Stability against breakup of α μ⁺ μ⁻ μ⁻

Four point charges move in continuous three-dimensional space, with H = Σ pᵢ²/2mᵢ + Σᵢ<ⱼ qᵢqⱼ/rᵢⱼ and ħ = 1. Particles 1 to 4 are α, μ⁺, μ⁻, μ⁻, with charges +2, +1, −1, −1 and masses 35.28, 1, 1, 1 in muon masses, so that energies are in muonic hartree. Only Coulomb forces act, and nothing decays. E is the bottom of the spectrum, at zero total momentum, with identical particles symmetric in space. Labels such as 13 name groups of particles. Is there a bound state, and by how much?

All bounds are rounded outwards (lower ones down, upper ones up). Percentages come from the printed numbers and, except the first trial function's, are rounded down.

By the HVZ theorem the continuum starts at the lowest breakup into two fragments. A trial energy proves binding only against lower bounds on those. A fragment with no attraction counts as 0, and a pair with attraction −g/r and ν = 1/mᵢ + 1/mⱼ has −g²/(2ν). Triples are bounded below by a verified local energy (Barta) or by their pairs. Upper bounds come from Gaussians or from their own breakups. Rounded outwards:
13 (α μ⁻), 14: g = 2, ν = 1/35.28 + 1, energy [−1.944874, −1.944873]
23 (μ⁺ μ⁻), 24: g = 1, ν = 2, energy −0.25
123 (α μ⁺ μ⁻), 124: [−1.947760, −1.944873], not shown to be below its pair 13
134 (α μ⁻ μ⁻): [−2.831620, −2.819766], at least 44% below its pair 13
234 (μ⁺ μ⁻ μ⁻): [−0.263795, −0.262004], at least 4.8% below its pair 23

The breakups, up to symmetry, are:
fragments | their charges | energy
134 + 2 | 0, +1 | [−2.831620, −2.819766]
13 + 24 | +1, 0 | [−2.194874, −2.194873]
123 + 4 | +2, −1 | [−1.947760, −1.944873]
234 + 1 | −1, +2 | [−0.263795, −0.262004]
12 + 34 | +3, −2 | 0
The lowest is 134 + 2.

A first trial function is exp(−Σ aᵢⱼrᵢⱼ²), with a₁₃ = a₁₄ = 0.73, a₂₃ = a₂₄ = 4.8×10⁻⁴ and the rest zero. Its kinetic energy is (3/2)Σaν ≈ (3/2)(2 × 0.73 × 1.028 + 2 × 4.8×10⁻⁴ × 2) ≈ 2.254. Each ⟨1/r⟩ is √(8/(πΩ)), where Ω is the pair's resistance in a network of conductances aᵢⱼ: Ω₁₂ = 1042, Ω₁₃ = Ω₁₄ = 1.369, Ω₂₃ = Ω₂₄ = 1042, Ω₃₄ = 2.738. The potential energy is 2 × 0.04944 − 4 × 1.364 − 2 × 0.04944 + 0.9644 ≈ −4.492. The total, about −2.238, is 21% short of −2.831620.

Sums of such Gaussians, symmetrized and with every aᵢⱼ locally optimized as a random search adds terms, under a growing cap on their widths, give in ball arithmetic the upper bounds U. Margins are relative, and rounded down.
Gaussians | U | margin below −2.831620 | below −2.819766 (no proof) | seconds
1 | −2.4951 | −11.9% | −11.6% | 0.1
3 | −2.7810 | −1.79% | −1.38% | 0.4
8 | −2.8159 | −0.556% | −0.138% | 1.3
20 | −2.819474 | −0.429% | −0.0104% | 2.9
60 | −2.819611 | −0.425% | −0.00550% | 6.3
200 | −2.819747 | −0.420% | −6.74×10⁻⁴% | 21

The best U stays 1.9×10⁻⁵ above the fragments' upper bound, with ⟨r₂₃⟩ = 230 in the last trial state. So no binding is found, though these bounds don't exclude it. A separate splitting of H into triples gives E ≥ −2.8565, so the binding energy is at most 0.0368.